Testing whether energies add for a cubic potential on the line

(a) A particle on the line has H = −d²/dx² + V with V = 4|x|³ + x²/2 + 4|x| (ħ²/2m = 1). E₀ is its lowest energy among odd states. Writing ψ = xf(|x|) makes f a radial function in 3 dimensions, with ∇²f = f″ + 2f′/x and weight x². Below, x stands for |x|. Let e₁ and e₂ be the corresponding energies with V replaced by V₁ = 4x and by V₂ = 4x³ + x²/2. Prove or refute the claim E₀ ≥ e₁ + e₂.
(b) As in (a), with V = 4|x|³ + x²/2 + 9|x|, V₁ = 4x³ and V₂ = x²/2 + 9x.

Bounds are rounded outwards (lower ones down, upper ones up). Percentages and bounds on e₁ + e₂ come from the rounded numbers as printed.

(a) Adding the two Hamiltonians counts the kinetic energy twice, so the claim is not automatic. For real W(x), integrating ‖f′ + Wf‖² by parts gives H = A†A + U, with A = d/dx + W and U = V + div W − W², where div W = W′ + 2W/x (it is enough to treat f that vanish near x = 0). As A†A ≥ 0, H ≥ inf U, and a number lies under U if the difference can be written with no negative term.

For V₁. With W = a, U = 4x − a² + 2a/x, and inf U is largest near a = 1.26. For W = 4/3,
  div W = 8/(3x) and W² = 16/9
  U = 4x − 16/9 + 8/(3x)
  x(U − 19/4) = 4x² − 235x/36 + 8/3 = 4(x − 235/288)² + 71/20736 ≥ 0
so e₁ ≥ 19/4 = 4.75.

For V₂. With W = ax, U = 4x³ + (1/2 − a²)x² + 3a, and inf U is largest near a = 2.31. For W = 5x/2,
  div W = 15/2 and W² = 25x²/4
  U = 4x³ − 23x²/4 + 15/2
  U − 17/3 = 4x³ − 23x²/4 + 11/6 = 4x(x − 1)² + (9/4)(x − 8/9)² + 1/18 ≥ 0
so e₂ ≥ 17/3 > 5.66.

For V. The state f = e^(−a²x²/2) has ⟨xⁿ⁺²⟩/⟨xⁿ⟩ = (n + 3)/(2a²) and ⟨x⟩ = 2/(√π·a), and kinetic energy 3a²/2. So ⟨H⟩ = 3a²/2 + 16/(√π·a³) + 3/(4a²) + 8/(√π·a), which has a minimum near a = 1.70, and a = 5/3 gives E₀ ≤ 25/6 + 432/(125√π) + 27/100 + 24/(5√π) < 9.10.

So E₀ ≤ 9.10 < 10.41 ≤ e₁ + e₂, and the claim is false. Numerically (uncertified) e₁ ≈ 5.892, e₂ ≈ 6.316 and E₀ ≈ 9.084, so the sum is off by 34% of the height above the bottom of the well.

(b) For V₁. With W = ax, U = 4x³ − a²x² + 3a, and inf U is largest near a = 2.22. For W = 2x,
  div W = 6 and W² = 4x²
  U = 4x³ − 4x² + 6
  U − 27/5 = 4x³ − 4x² + 3/5 = (x − 2/3)²(4x + 4/3) + 1/135 ≥ 0
so e₁ ≥ 27/5 = 5.4.

For V₂. With W = bx + a, U = (1/2 − b²)x² + (9 − 2ab)x + 3b − a² + 2a/x, and inf U is largest near a = 1.27 and b = 0.708. For W = 2x/3 + 4/3,
  div W = 2 + 8/(3x) and W² = 4x²/9 + 16x/9 + 16/9
  U = x²/18 + 65x/9 + 2/9 + 8/(3x)
  x(U − 9) = x³/18 + 65x²/9 − 79x/9 + 8/3 = (x − 2/3)²(x/18 + 451/216) + (125/24)(x − 26/45)² ≥ 0
so e₂ ≥ 9.

For V. The state f = e^(−a²x²/2) has ⟨xⁿ⁺²⟩/⟨xⁿ⟩ = (n + 3)/(2a²) and ⟨x⟩ = 2/(√π·a), and kinetic energy 3a²/2. So ⟨H⟩ = 3a²/2 + 16/(√π·a³) + 3/(4a²) + 18/(√π·a), which has a minimum near a = 1.85, and a = 7/4 gives E₀ ≤ 147/32 + 1024/(343√π) + 12/49 + 72/(7√π) < 12.33.

So E₀ ≤ 12.33 < 14.40 ≤ e₁ + e₂, and the claim is false. Numerically (uncertified) e₁ ≈ 6.008, e₂ ≈ 10.443 and E₀ ≈ 12.266, so the sum is off by 34% of the height above the bottom of the well.